Proving Temple's hypothesis for ¹Σ⁺, ³Σ⁺ and ³Π in BHeH⁶⁺ (line, R = 0.6 bohr)

Two electrons move in the continuum around fixed nuclei: B, He and H lie on a line in that order, with spacing R, where R = 0.6. In atomic units Ĥ = h₁ + h₂ + 1/r₁₂, with h = −∇²/2 − 5/r_B − 2/r_He − 1/r_H. Energies omit the nuclear repulsion, 2/0.6 + 10/0.6 + 5/1.2 ≈ 24.167. The point group is C∞v, of whose rotations about the z axis only multiples of 45° are used to sort the states. In each of the sectors ¹Σ⁺ (totally symmetric), ³Σ⁺ and ³Π (transforming like x), the levels are E₀ ≤ E₁ ≤ …, with each multiplet counted once. How much repulsion must a bound on E₁ keep for Temple's inequality to bound E₀?

Bounds are rounded outwards (lower ones and ρ down, upper ones up). Gaps and widths come from the printed numbers, and the gaps are rounded up.

For a normalized ψ of K symmetrized correlated Gaussians, λ = ⟨Ĥ⟩ is an upper bound and r = (Ĥ − λ)ψ is the residual. If λ < ρ ≤ E₁, then (Ĥ − E₀)(Ĥ − ρ) ≥ 0, which gives Temple's E₀ ≥ λ − ‖r‖²/(ρ − λ). Even with half its kinetic energy, h is certified to stay above −31. So with T the electrons' kinetic energy and any s > 0, Ĥ + c ≥ (T + s)/2 for c = 62 + s/2. Dividing the product by Ĥ + c discounts the residual's short wavelengths, and gives the weighted bound E₀ ≥ λ − μ(ρ + c)/(ρ − λ) for a certified μ ≥ 2⟨r|(T + s)⁻¹|r⟩. Both norms are rounded up far enough to cover the rounding of λ.

The states of h below −1.54 are counted by the eigenvalues above 1 of its Birman–Schwinger kernel. Expanding that in 1950 Sturmians, with a bound on the rest, shows that eigenvalue number 31 is at most 0.956, so there are only 30: 10×σ + 6×π + 3×δ + φ. Gaussian orbitals |i⟩ approximate those, and 4×σ + 2×π more, marked °, allow for correlation. Bounds on their residuals prove h ≥ Σ eᵢ|i⟩⟨i| − 1.54(1 − P), where P projects on all 38. These are the main ones used below, with their radius about the centre of charge, their mean inverse distance from each kind of centre (which shows where they sit) and their e:

orbital | √⟨r²⟩ | ⟨1/r_B⟩ | ⟨1/r_He⟩ | ⟨1/r_H⟩ | e
1σ | 0.430 | 4.92 | 1.83 | 0.88 | −16.805
2σ | 0.674 | 1.77 | 2.72 | 1.64 | −8.795
1π | 0.884 | 1.47 | 1.30 | 0.86 | −6.209
3σ | 1.19 | 1.37 | 0.98 | 0.69 | −5.427
4σ | 1.3 | 1.06 | 1.16 | 1.55 | −4.266
2π | 1.4 | 0.87 | 0.90 | 0.88 | −3.585
3π | 2.0 | 0.72 | 0.67 | 0.53 | −3.008
6σ | 2.4 | 0.67 | 0.55 | 0.43 | −2.705
7σ | 2.6 | 0.55 | 0.58 | 0.69 | −2.244
4π | 2.3 | 0.52 | 0.52 | 0.55 | −2.053
5π | 2.8 | 0.49 | 0.50 | 0.48 | −2.002
10σ | 3.9 | 0.40 | 0.35 | 0.29 | −1.621
11σ° | 1.4 | 2.26 | 1.82 | 1.84 | −0.712
7π° | 1.4 | 1.63 | 1.69 | 0.99 | −0.331
8π° | 1.5 | 2.19 | 1.35 | 0.76 | −0.008
13σ° | 0.94 | 2.27 | 1.60 | 1.97 | 0.373
14σ° | 1.4 | 3.96 | 1.43 | 0.75 | 0.642

Without repulsion a configuration has its bare energy, the sum of its e. A state with an electron outside P is only known to lie above −16.805 − 1.54 = −18.345, a ceiling on every bound from these orbitals. Bazley's projection restores part of the repulsion: by Cauchy–Schwarz, 1/r₁₂ is at least the operator that is (Q r₁₂ Q)⁻¹ on a set Q of configurations and 0 elsewhere, so that replacement lowers every level. A bound is set either by an eigenvalue of the matrix inside Q or by something left outside. Q starts from the lowest two configurations. Each later step adds the lowest one outside if that holds the bound down, and otherwise the one that gains most at that step. The first few give a certificate: with their bare energies D on a diagonal and a rounded matrix M ≥ Q r₁₂ Q, completing squares in D + M⁻¹ − x leaves as many negative ones as there are eigenvalues below x. That is done with the exact M⁻¹ and shown rounded, without terms under 0.0005, and rounding M and x can leave it a little below the table's row for the same configurations. The conclusions use each table's last row, and not these short certificates. Each table also shows how far below λ the two bounds on E₀ fall with that ρ, rounded up.

¹Σ⁺ has 14·15/2 (σ⊗σ) + 8·9/2 (π⊗π) + 3·4/2 (δ⊗δ) + 1·2/2 (φ⊗φ) = 148 configurations. With K = 256 (47 s), λ = −30.6822177, ‖r‖² = 2.41, s = 20, c = 72 and μ = 1.69×10⁻⁶.

added to Q | its bare energy | ρ set by | ρ | ρ − λ | Temple gap | weighted gap
nothing |  | 1σ 2σ | −25.600 | 5.0822177 | 0.475 | 0.0000155
(1σ)² | −16.805 − 16.805 = −33.610 | 1σ 2σ | −25.600 | 5.0822177 | 0.475 | 0.0000155
1σ 2σ | −16.805 − 8.795 = −25.600 | Q's matrix | −24.248 | 6.4342177 | 0.375 | 0.0000126
1σ 4σ | −16.805 − 4.266 = −21.071 | Q's matrix | −24.188 | 6.4942177 | 0.372 | 0.0000125
1σ 11σ° | −16.805 − 0.712 = −17.517 | Q's matrix | −24.159 | 6.5232177 | 0.370 | 0.0000124
1σ 7σ | −16.805 − 2.244 = −19.049 | Q's matrix | −24.127 | 6.5552177 | 0.368 | 0.0000124
1σ 13σ° | −16.805 + 0.373 = −16.432 | Q's matrix | −24.114 | 6.5682177 | 0.367 | 0.0000124
all 148 |  | Q's matrix | −23.983 | 6.6992177 | 0.360 | 0.0000122

Dropping the repulsion already gives ρ > λ. For the first three, with x = −24.192:

rows of M | rows of M⁻¹, to four decimals | diagonal of D + M⁻¹ − x
0.444  −0.094  −0.037 | 2.3290  0.3179  0.1135 | −7.0890
−0.094  0.767  −0.219 | 0.3179  1.4094  0.2335 | 0.0014
−0.037  −0.219  1.372 | 0.1135  0.2335  0.7692 | 3.8902

The quadratic form is about −7.089(v₁ − 0.045v₂ − 0.016v₃)² + 3.892(v₃ + 0.061v₂)² + 0.0010v₂². Outside Q nothing is below 1σ 3σ at −22.232, so E₁ ≥ −24.192, against the table's −24.188.

³Σ⁺ has 14·13/2 (σ⊗σ) + 8·7/2 (π⊗π) + 3·2/2 (δ⊗δ) = 122 configurations. With K = 256 (47 s), λ = −24.284863, ‖r‖² = 2.08, s = 20, c = 72 and μ = 8.45×10⁻⁶.

added to Q | its bare energy | ρ set by | ρ | ρ − λ | Temple gap | weighted gap
nothing |  | 1σ 3σ | −22.232 | 2.052863 | 1.02 | 0.000205
1σ 2σ | −16.805 − 8.795 = −25.600 | 1σ 3σ | −22.232 | 2.052863 | 1.02 | 0.000205
1σ 3σ | −16.805 − 5.427 = −22.232 | Q's matrix | −21.303 | 2.981863 | 0.698 | 0.000144
1σ 6σ | −16.805 − 2.705 = −19.510 | Q's matrix | −21.275 | 3.009863 | 0.692 | 0.000143
1σ 14σ° | −16.805 + 0.642 = −16.163 | Q's matrix | −21.253 | 3.031863 | 0.687 | 0.000142
1σ 10σ | −16.805 − 1.621 = −18.426 | Q's matrix | −21.232 | 3.052863 | 0.682 | 0.000141
1π 8π° | −6.209 − 0.008 = −6.217 | Q's matrix | −21.228 | 3.056863 | 0.681 | 0.000141
all 122 |  | Q's matrix | −21.191 | 3.093863 | 0.673 | 0.000139

Dropping the repulsion already gives ρ > λ. For the first three, with x = −21.276:

rows of M | rows of M⁻¹, to four decimals | diagonal of D + M⁻¹ − x
0.865  −0.077  −0.019 | 1.1644  0.0885  0.0223 | −3.1596
−0.077  1.086  −0.291 | 0.0885  0.9622  0.1310 | 0.0062
−0.019  −0.291  2.150 | 0.0223  0.1310  0.4830 | 2.2490

The quadratic form is about −3.160(v₁ − 0.028v₂ − 0.007v₃)² + 2.249(v₃ + 0.059v₂)² + 0.0010v₂². Outside Q nothing is below 1σ 4σ at −21.071, so E₁ ≥ −21.276, against the table's −21.275.

³Π has 14·8 (σ⊗π) + 8·3 (π⊗δ) + 3·1 (δ⊗φ) = 139 configurations. With K = 256 (73 s), λ = −21.763159, ‖r‖² = 1.85, s = 20, c = 72 and μ = 2.01×10⁻⁵. This ψ also reaches ³Φ, which Bazley's bound puts above −18.345.

added to Q | its bare energy | ρ set by | ρ | ρ − λ | Temple gap | weighted gap
nothing |  | 1σ 2π | −20.390 | 1.373159 | 1.35 | 0.000756
1σ 1π | −16.805 − 6.209 = −23.014 | 1σ 2π | −20.390 | 1.373159 | 1.35 | 0.000756
1σ 2π | −16.805 − 3.585 = −20.390 | 1σ 3π | −19.813 | 1.950159 | 0.949 | 0.000538
1σ 3π | −16.805 − 3.008 = −19.813 | Q's matrix | −19.677 | 2.086159 | 0.887 | 0.000505
1σ 5π | −16.805 − 2.002 = −18.807 | Q's matrix | −19.658 | 2.105159 | 0.879 | 0.000500
1σ 7π° | −16.805 − 0.331 = −17.136 | Q's matrix | −19.635 | 2.128159 | 0.870 | 0.000495
1σ 4π | −16.805 − 2.053 = −18.858 | Q's matrix | −19.627 | 2.136159 | 0.867 | 0.000493
all 139 |  | Q's matrix | −19.608 | 2.155159 | 0.859 | 0.000489

Dropping the repulsion already gives ρ > λ. For the first three, with x = −19.678:

rows of M | rows of M⁻¹, to four decimals | diagonal of D + M⁻¹ − x
0.916  −0.117  −0.229 | 1.1364  0.0839  0.1357 | −2.1996
−0.117  1.424  0.099 | 0.0839  0.7111  −0.0276 | −0.0009
−0.229  0.099  1.856 | 0.1357  −0.0276  0.5570 | 0.4220

The quadratic form is about −2.200(v₁ − 0.038v₂ − 0.062v₃)² + 0.430(v₃ − 0.052v₂)² + 0.0011v₂². Outside Q nothing is below 1σ 4π at −18.858, so E₁ ≥ −19.678, against the table's −19.677.

Below, E₀ is enclosed by λ and the smallest gap. Separate Ritz calculations bound E₁ from above. The width of E₀'s enclosure is given relative to the ionization energy (the ion's ground energy, from a separate trial function, less this level's upper bound: −16.803 + 30.682 = 13.879 for ¹Σ⁺, −16.803 + 24.284 = 7.481 for ³Σ⁺, −16.803 + 21.763 = 4.960 for ³Π).

sector | leading configurations of E₀ → E₁ (uncertified) | E₀ | width | E₁ | E₁ − E₀
¹Σ⁺ | (1σ)² (98%) → 1σ 2σ (97%) | [−30.6822299, −30.6822177] | 0.000088% | [−23.983, −23.872] | [6.699, 6.811]
³Σ⁺ | 1σ 2σ (99%) → 1σ 3σ (98%) | [−24.285002, −24.284863] | 0.0019% | [−21.191, −21.169] | [3.093, 3.117]
³Π | 1σ 1π (98%) → 1σ 2π (97%) | [−21.763648, −21.763159] | 0.0099% | [−19.608, −19.578] | [2.155, 2.186]

The second Ritz value of ψ's Gaussians, −21.165 in ³Σ⁺ and −19.553 in ³Π, is above E₁ and would be a false ρ. The lowest triplet is ³Σ⁺, as the same methods give ³Π ≥ −21.763648, ³Δ ≥ −19.349 and at least −18.345 in every other sector.